A moment bootstrap for the t–J model on the kagome lattice at n = 1/2

Spin-½ electrons move on an infinite two-dimensional lattice with sites A, B and C in each cell, and the operators c are projected so that no site is doubly occupied. Each cell's bonds, with the far end's cell offset in brackets, are A–B, A–C, B–C, B–A(1,0), C–A(0,1), B–C(1,−1). Each site has four bonds.

  H = Σ_bonds [−t T_ij + J(S_i·S_j − (1/4) n_i n_j)],

with T_ij = Σ_σ (c†_iσ c_jσ + h.c.), n_i = n_i↑ + n_i↓ and S_i the spin at i. Here t = −1 and J = 1. There are n = 1/2 electrons per site, or 3/2 per cell, and e is the ground-state energy per site. Which families of operators raise the lower bound on e most?

Bounds on e are rounded outwards (lower ones down, upper ones up), and a tiny safety margin can shift even round values. Gaps and percentages come from the rounded bounds.

For any operators O_a, the matrix ⟨O_a† O_b⟩ is positive semidefinite. The expectation values (moments) of a ground state averaged over the symmetries of H obey this. So the least energy of all symmetric moments that do, and that have the given density, is a lower bound, which a sum of squares certifies. Sites are named by position, so B10 is site B of cell (1,0). The equation of motion
  [c↑(A11), H] = [c↑(B01) + c↑(C10) + c↑(B11) + c↑(C11)] − 0.25 [n(B01) + n(C10) + n(B11) + n(C11)] c↑(A11) + 0.5([S(B01) + S(C10) + S(B11) + S(C11)]·σ c(A11))↑ − 0.5 n(A11) [c↑(B01) + c↑(C10) + c↑(B11) + c↑(C11)] + (S(A11)·σ [c(B01) + c(C10) + c(B11) + c(C11)])↑
suggests which O to try, with σ the Pauli matrices.

Positive density matrices on single bonds, kept throughout, give e ≥ −2.0001. At that optimum the amplitudes g = ⟨c†_i↑ c_j↑⟩ around a site have Σg² = 4 × 0.250² ≈ 0.250, above Pauli's limit ⟨n↑⟩(1 − ⟨n↑⟩) = 0.250 × 0.750 ≈ 0.188. Operators are taken from windows: those of radius 0 to 5, counted in bonds, around the site A00 hold 1, 5, 13, 27, 45 and 67 sites. Taking as O every c_i and c†_i in the largest window gives −1.5001. That optimum has Σg² = 4 × 0.125² ≈ 0.063. The site is empty, spin up or spin down with probabilities 0.500, 0.250 and 0.250, and Cauchy–Schwarz limits Σg² to 0.500 × 0.250 ≈ 0.125.

Upper bounds come from trial states. Uncorrelated sites, filled at random, have energy −0.125. A Fermi sea with one fixed spin direction on each site (a net spin of 0.25 per site) gives e ≤ −0.8643. Separate strips holding 8/9 of the bonds, in matrix-product states of bond dimension 120, give e ≤ −0.8903. A gap is the distance from a lower bound to −0.8903, relative to the energy −0.125 + 0.8903 = 0.7653 gained over the uncorrelated sites.

Each round now tries every remaining family and keeps the best. One-site operators fill the window of radius 3, and the others that of radius 2, which has 18 bonds. Here a pair i, j is a bond; a triple i, j, k is any three connected sites; l is two bonds from i; ñ_i = n_i − 2/3. Adjoints and all spin components are included. The 5-site ρ is the density matrix of the sites A01 B01 C01 C10 A11. Each entry is the rise of the rounded lower bound, in percent of the distance 0.6098 from −1.5001 to the upper bound, and 0 stands for anything under 0.05.
family | new moments at first | round 1 | round 2
{n_i, S_i, c†_i c_j} | 172 | 56.5 | 0.7
c_i c_j | 42 | 0 | 0
ñ_i c_j | 174 | 14.6 | 0
S_i c_j | 237 | 65.1 | 0.1
S_i S_j | 59 | 0 | 0
c_i c_j c_k | 301 | 0 | 0
ñ_i c_l | 314 | 0 | 0
S_i c_l | 432 | 0.6 | 0
S_i S_l | 108 | 0 | 0
5-site ρ | 182 | 82.0 | kept
Most of what S_i c_j offered in round 1 is also supplied by 5-site ρ. Most of what {n_i, S_i, c†_i c_j} offered in round 1 is also supplied by 5-site ρ.

In the ladder each row adds to those above it. The last columns are some uncertified means at one optimum. Sums and limits use their unrounded values.
added | moments | largest matrix | seconds for this solve alone | lower bound | gap | T_ij | S_i·S_j | n_i n_j | Σg² | its Cauchy–Schwarz limit
bonds only | 4 | 2 | <0.1 | −2.0001 | 145% | −1.000 | 0.000 | 0.000 | 0.250 | 0.125
c_i | 52 | 67 | 0.1 | −1.5001 | 80% | −0.500 | −0.188 | 0.250 | 0.063 | 0.125
5-site ρ | 234 | 67 | 0.4 | −1.0001 | 14% | −0.391 | −0.057 | 0.208 | 0.038 | 0.125
{n_i, S_i, c†_i c_j} | 382 | 67 | 0.7 | −0.9956 | 14% | −0.388 | −0.059 | 0.207 | 0.038 | 0.125

From the bound −0.9956 after round 2, leaving out 5-site ρ costs 0.1602; {n_i, S_i, c†_i c_j} costs 0.0045; c_i costs next to nothing.

The gap 0.1053 of the best bound splits among the terms of H by the difference of their uncertified means:
term | coefficient per site | mean in the bound | in the best trial state | part of the gap
T_ij | 2 | −0.3875 | −0.3513 | 0.072
S_i·S_j | 2 | −0.0586 | −0.0423 | 0.033
n_i n_j | −0.5 | 0.2066 | 0.2062 | 0.0002

Result: −0.9956 ≤ e ≤ −0.8903, a gap of 14%. The best mean-field energy found, −0.8643, is too high by 0.0260 to 0.1313.